The best order of 6 unequal parallel dipoles in a quartic well

6 classical particles move on the x axis: 2 of kind A (moment q = 2, trap energy 0.5x⁴), 1 of kind B (moment q = 4, trap energy x⁴), 1 of kind C (moment q = 6, trap energy 1.5x⁴) and 2 of kind D (moment q = 9, trap energy 2.25x⁴). A pair at distance r adds qq′/r³. Find the order in the ground state, and enclose its energy E₀.

Bounds, including the cost of other orders, are rounded outwards (lower ones down, upper ones up), and the closest rival's energy down and its slack up. Percentages come from the printed bounds.

In a fixed order each pair energy is convex in x′ − x, so it lies above its tangent at trial positions, a constant force 3qq′/r⁴. The particles then decouple. With G the net force on one from the others, minimizing qx⁴/4 − Gx gives E ≥ E_trial − Σ [qx⁴/4 − Gx + ¾(G⁴/q)^(1/3)] for that whole order. Take ABDCDA at −2.826, −1.953, −0.83, 0.405, 1.635, 2.722. For each later particle, a row gives the distance, the pair energy and the force on that particle.
A₁ | 0.873, 12.02395, 41.319 | 1.996, 2.26355, 3.402 | 3.231, 0.35577, 0.33 | 4.461, 0.20276, 0.136 | 5.548, 0.02342, 0.013
B₂ | 1.123, 25.41928, 67.905 | 2.358, 1.83054, 2.329 | 3.588, 0.77937, 0.652 | 4.675, 0.0783, 0.05
D₃ | 1.235, 28.6677, 69.638 | 2.465, 5.40797, 6.582 | 3.552, 0.40166, 0.339
C₄ | 1.23, 29.01873, 70.777 | 2.317, 0.96472, 1.249
D₅ | 1.087, 14.0147, 38.679
particle | G | qx³ | slack
A₁ | −45.2 | −45.138 | 4.0×10⁻⁵
B₂ | −29.617 | −29.797 | 0.00035
D₃ | −5.252 | −5.146 | 0.00030
C₄ | 0.271 | 0.399 | 0.0030
D₅ | 39.468 | 39.337 | 0.00012
A₆ | 40.33 | 40.336 | 4.2×10⁻⁷
The rows' pair energies sum to 14.86945 + 28.10749 + 34.47733 + 29.98345 + 14.0147, and the trap adds 91.07420. The minimum for ABDCDA is therefore in [212.5228, 212.5267].

trial for ABDCDA | lower | upper | gap/E₀
equal spacing 1.1 from −2.85, matched to the equilibrium | 152 | 224 | 34%
equilibrium rounded to 0.1 | 172 | 215 | 20%
equilibrium rounded to 0.01 | 211.4 | 212.6 | 0.56%
equilibrium rounded to 0.001 | 212.5228 | 212.5267 | 0.0018%

The closest rival, ABDDCA, taken at −2.812, −1.936, −0.806, 0.556, 1.789, 2.765, has the unbalanced forces −0.133, 0.32, −0.234, −0.071, 0.09, 0.057, so it can't go below its energy less its slack, 212.5603 − 0.0033 = 212.557. Certifying all 90 orders (up to reflection) at their equilibria, in interval arithmetic, took 0.2 s. The table has the lowest 14 and the highest two.
rank | order | spacings | E, at least
1 | ABDCDA | 0.87, 1.12, 1.23, 1.23, 1.09 | 212.52657
2 | ABDDCA | 0.88, 1.13, 1.36, 1.23, 0.98 | 212.5601
3 | ACDBDA | 0.97, 1.22, 1.12, 1.12, 1.08 | 213.099
4 | ABCDDA | 0.87, 1.02, 1.23, 1.35, 1.09 | 213.89
5 | ADBCDA | 1.08, 1.11, 1.01, 1.21, 1.08 | 214.13
6 | ACBDDA | 0.97, 1.01, 1.12, 1.34, 1.08 | 214.41
7 | AADCDB | 0.74, 0.98, 1.23, 1.23, 1.17 | 215.98
8 | AADDCB | 0.74, 0.98, 1.35, 1.23, 1.06 | 216.96
9 | ACDADB | 0.97, 1.21, 0.97, 0.97, 1.16 | 217.17
10 | AACDDB | 0.73, 0.88, 1.22, 1.35, 1.17 | 217.97
11 | ADADCB | 1.08, 0.97, 0.97, 1.21, 1.05 | 218.48
12 | ACDDAB | 0.97, 1.23, 1.35, 0.97, 0.82 | 218.61
13 | ADCDAB | 1.08, 1.22, 1.22, 0.96, 0.81 | 218.73
14 | ADCADB | 1.08, 1.21, 0.87, 0.96, 1.16 | 218.78
89 | DAABCD | 0.91, 0.63, 0.74, 0.95, 1.17 | 251.94
90 | DBAACD | 1.06, 0.74, 0.63, 0.81, 1.16 | 252.67
The first equilibrium's energy is at most 212.52658. So 212.52657 ≤ E₀ ≤ 212.52658, and the ground state is ABDCDA. Any inequivalent order costs at least 0.033 more, about 0.016% of E₀.